Heat-bath dynamics of the paths of a 3-state Markov chain

A doubly infinite sequence of the letters a, b, c is a stationary Markov chain, whose transition matrix is [[3,1,2], [3,2,1], [1,4,1]]/6. At rate 1 each site is redrawn given all the others. Bound the generator's gap Δ in equilibrium.

All bounds are rounded outwards (lower ones down, upper ones up). The percentage width comes from the printed bounds, as does the percentage after “at least”, which is rounded down.

Minus the generator is H = Σhᵢ, with projectors hᵢ = 1 − (conditional average over site i). In each context, with a dot for that site, the odds of a:b:c are
9:3:2 in a·a
3:2:8 in a·b
6:1:2 in a·c
9:6:1 in b·a
3:4:4 in b·b
6:2:1 in b·c
3:12:1 in c·a
1:8:4 in c·b
2:4:1 in c·c

Path coupling gives Δ ≥ κ if a one-site difference between two copies always heals faster, by κ, than it spreads. The difference heals at rate 1, and spreads at the total variation by which it shifts a neighbour's law. When the site beyond is a, b, c, that is:
difference | left | right | worst total
a/b | 43/91, 53/176, 51/208 | 9/56, 36/143, 1/9 | 725/1001
a/c | 13/126, 11/72, 5/28 | 15/28, 6/13, 29/63 | 5/7
b/c | 17/39, 13/33, 19/91 | 3/8, 36/143, 8/21 | 223/273
So κ = 1 − 223/273 = 50/273.

On 2 free sites (in parentheses) between fixed ones, the slowest blocks of H are
a(aa,ab,ac,ba,bb,bc,ca,cb,cc)a: eigenvalues 0, 0.510, 0.926, 1.07, 1.49, …
a(aa,ab,ac,ba,bb,bc,ca,cb,cc)b: eigenvalues 0, 0.558, 0.892, 1.11, 1.44, …
a(aa,ab,ac,ba,bb,bc,ca,cb,cc)c: eigenvalues 0, 0.545, 0.905, 1.09, 1.45, …
b(aa,ab,ac,ba,bb,bc,ca,cb,cc)a: eigenvalues 0, 0.601, 0.907, 1.09, 1.40, …
b(aa,ab,ac,ba,bb,bc,ca,cb,cc)b: eigenvalues 0, 0.621, 0.872, 1.13, 1.38, …
b(aa,ab,ac,ba,bb,bc,ca,cb,cc)c: characteristic polynomial x(x − 2)⁴(567x² − 1134x + 559)(22x² − 44x + 19), eigenvalues 0, (22 − √66)/22, (63 − 2√14)/63, (63 + 2√14)/63, (22 + √66)/22, …

A short certificate, checked exactly, is M = {h₁,h₂} + ΣᵢΣ_P aᵢ(P) Pᵢ ≥ 0, where h = ΣP, with one projector P for each context:
context | a₁, a₂ | 1 − Σa
a·a | 0.4, 0.41 | 0.19
a·b | 0.6, 0.21 | 0.19
a·c | 0.55, 0.26 | 0.19
b·a, b·b | 0.35, 0.46 | 0.19
b·c | 0.45, 0.36 | 0.19
c·a, c·c | 0.2, 0.61 | 0.19
c·b | 0.33, 0.48 | 0.19
The anticommutators have total weight 1 at distance 1, as in H², and farther terms commute and have products ≥ 0. So the translates of M add up to at most H² − 0.19H, and Δ ≥ 0.19.

The transfer matrix on a, b, c is [[3,1,2], [3,2,1], [1,4,1]]/6. From (x − 1)(18x² + 1) = 0 its top eigenvalue is 1, with left vector (16, 13, 9) and right (1, 1, 1). So P(aa) = 4/19, P(ab) = 4/57, P(ac) = 8/57, P(ba) = 13/76, P(bb) = 13/114, P(bc) = 13/228, P(ca) = 3/76, P(cb) = 3/19, P(cc) = 3/76.

Upper bounds. A test function Σₓe^(ikx)uₓ gives Δ ≤ f/S, its Dirichlet form over its variance, per site. Below, [w] is 1 where the string w occurs and 0 elsewhere. For u = [a] at k = π/3, f sums probability × rate × |change|² over one direction of each move that contributes: a(b→a)a 2/57 × 9/14 × 1; a(b→a)b 4/171 × 3/13 × 1; a(b→a)c 2/171 × 2/3 × 1; a(c→a)a 4/171 × 9/14 × 1; a(c→a)b 16/171 × 3/13 × 1; a(c→a)c 4/171 × 2/3 × 1; b(b→a)a 13/228 × 9/16 × 1; b(b→a)b 13/342 × 3/11 × 1; b(b→a)c 13/684 × 2/3 × 1; b(c→a)a 13/1368 × 9/16 × 1; b(c→a)b 13/342 × 3/11 × 1; b(c→a)c 13/1368 × 2/3 × 1; c(b→a)a 3/38 × 3/16 × 1; c(b→a)b 1/19 × 1/13 × 1; c(b→a)c 1/38 × 2/7 × 1; c(c→a)a 1/152 × 3/16 × 1; c(c→a)b 1/38 × 1/13 × 1; c(c→a)c 1/152 × 2/7 × 1. S is the Fourier sum of the covariances at all distances, and both come from unrounded values. The best few distinct bounds from each length of string, with k the best multiple of π/2 or π/3 for each u:
u | mean | covariance at distance 0, 1, … | k | S | f | Δ ≤
[a] | 8/19 | 88/361, 12/361, −44/3249 | π/3 | 1712/5833 | 0.1966 | 0.670
[c] | 9/38 | 261/1444, −6/361, −29/2888 | 2π/3 | 0.209 | 0.146 | 0.699
[a] − [b] | 3/38 | 1093/1444, 167/2166, −0.0421 | π/3 | 0.8823 | 0.6147 | 0.697
[b] − [c] | 2/19 | 205/361, −157/2166, −205/6498 | 2π/3 | 3956/5833 | 0.462 | 0.682
[aa] | 4/19 | 60/361, 22/361, 3/361 | 0 | 2040/6859 | 0.254 | 0.855
[ac] | 8/57 | 392/3249, −64/3249, −116/9747 | π/2 | 424/2907 | 0.12603 | 0.865
[aaa] | 2/19 | 34/361, 15/361, 11/722 | 0 | 1441/6859 | 0.221 | 1.06
[acb] | 16/171 | 0.0848, −256/29241, −256/29241 | 2π/3 | 0.10515 | 0.10386 | 0.988
Optimizing u on 2, 3, 4, 5 sites (6, 18, 54, 162 parameters, 0.1 s) gives Δ ≤ 0.4764, 0.47297, 0.47287, 0.47287 at k = π/2.

Lower bounds. Let εₘ be the least nonzero level of m consecutive terms with the worst fixed boundary. Terms more than 1 apart commute, so their products are ≥ 0, and ‖h‖ ≤ 1. Squaring the block and adding its translates, as Knabe did, then gives Δ ≥ (mεₘ − 1)/(m − 1). Gosset and Mozgunov's weights j(m + 1 − j) on the terms give (35/32)(ε₅ − 1/7) at m = 5. More flexibly, a semidefinite program makes Σᵢⱼhᵢhⱼ/(m − |i − j|) − γΣhᵢ/m + Y⊗1 − 1⊗Y ≥ 0 on the block, where Y acts on the excited states of m − 1 terms, within each class of strings that they connect. Over all translates Y cancels and only distant products are missing, so H² ≥ γH and Δ ≥ γ.
m | largest matrix | εₘ ≥ | that boundary | Knabe | Gosset–Mozgunov | unknowns in Y | γ | seconds
2 | 9 | 0.5102 | a…a | 0.0204 | 0.0204 | 27 | 0.435 | 0.05
3 | 27 | 0.5129 | a…c | 0.269 | 0.295 | 324 | 0.4698 | 0.1
4 | 81 | 0.4890 | a…a | 0.318 | 0.344 | 3159 | 0.47234 | 7
5 | 243 | 0.4900 | a…c | 29/80 | 0.379 | – | not run | 0.3

What mattered at m = 3. Each version of that inequality is limited by a worst block state (uncertified), whose products at distance 0, 1, … add up to about the best γ, in units of its energy. With Y = 0 it has 47, 50, 3% of its energy on successive terms, whereas Y forces equal shares.
version | % of its energy in the leading contexts | products by distance | γ
Y = 0 | a·a: 28, a·b: 26, a·c: 14, c·a: 11, the rest: 21 | 1.000, −0.731, 0.001 | 0.270
no products beyond distance 1 | a·b: 19, a·a: 17, b·b: 11, a·c: 11, the rest: 42 | 1.000, −0.560 | 0.439
full | a·b: 18, a·a: 17, b·b: 13, b·a: 12, the rest: 40 | 1.000, −0.539, 0.008 | 0.4698

So 0.47234 ≤ Δ ≤ 0.47287, a width of 0.11% of the upper bound. The level ε₅ exceeds Δ by at least 3.6%.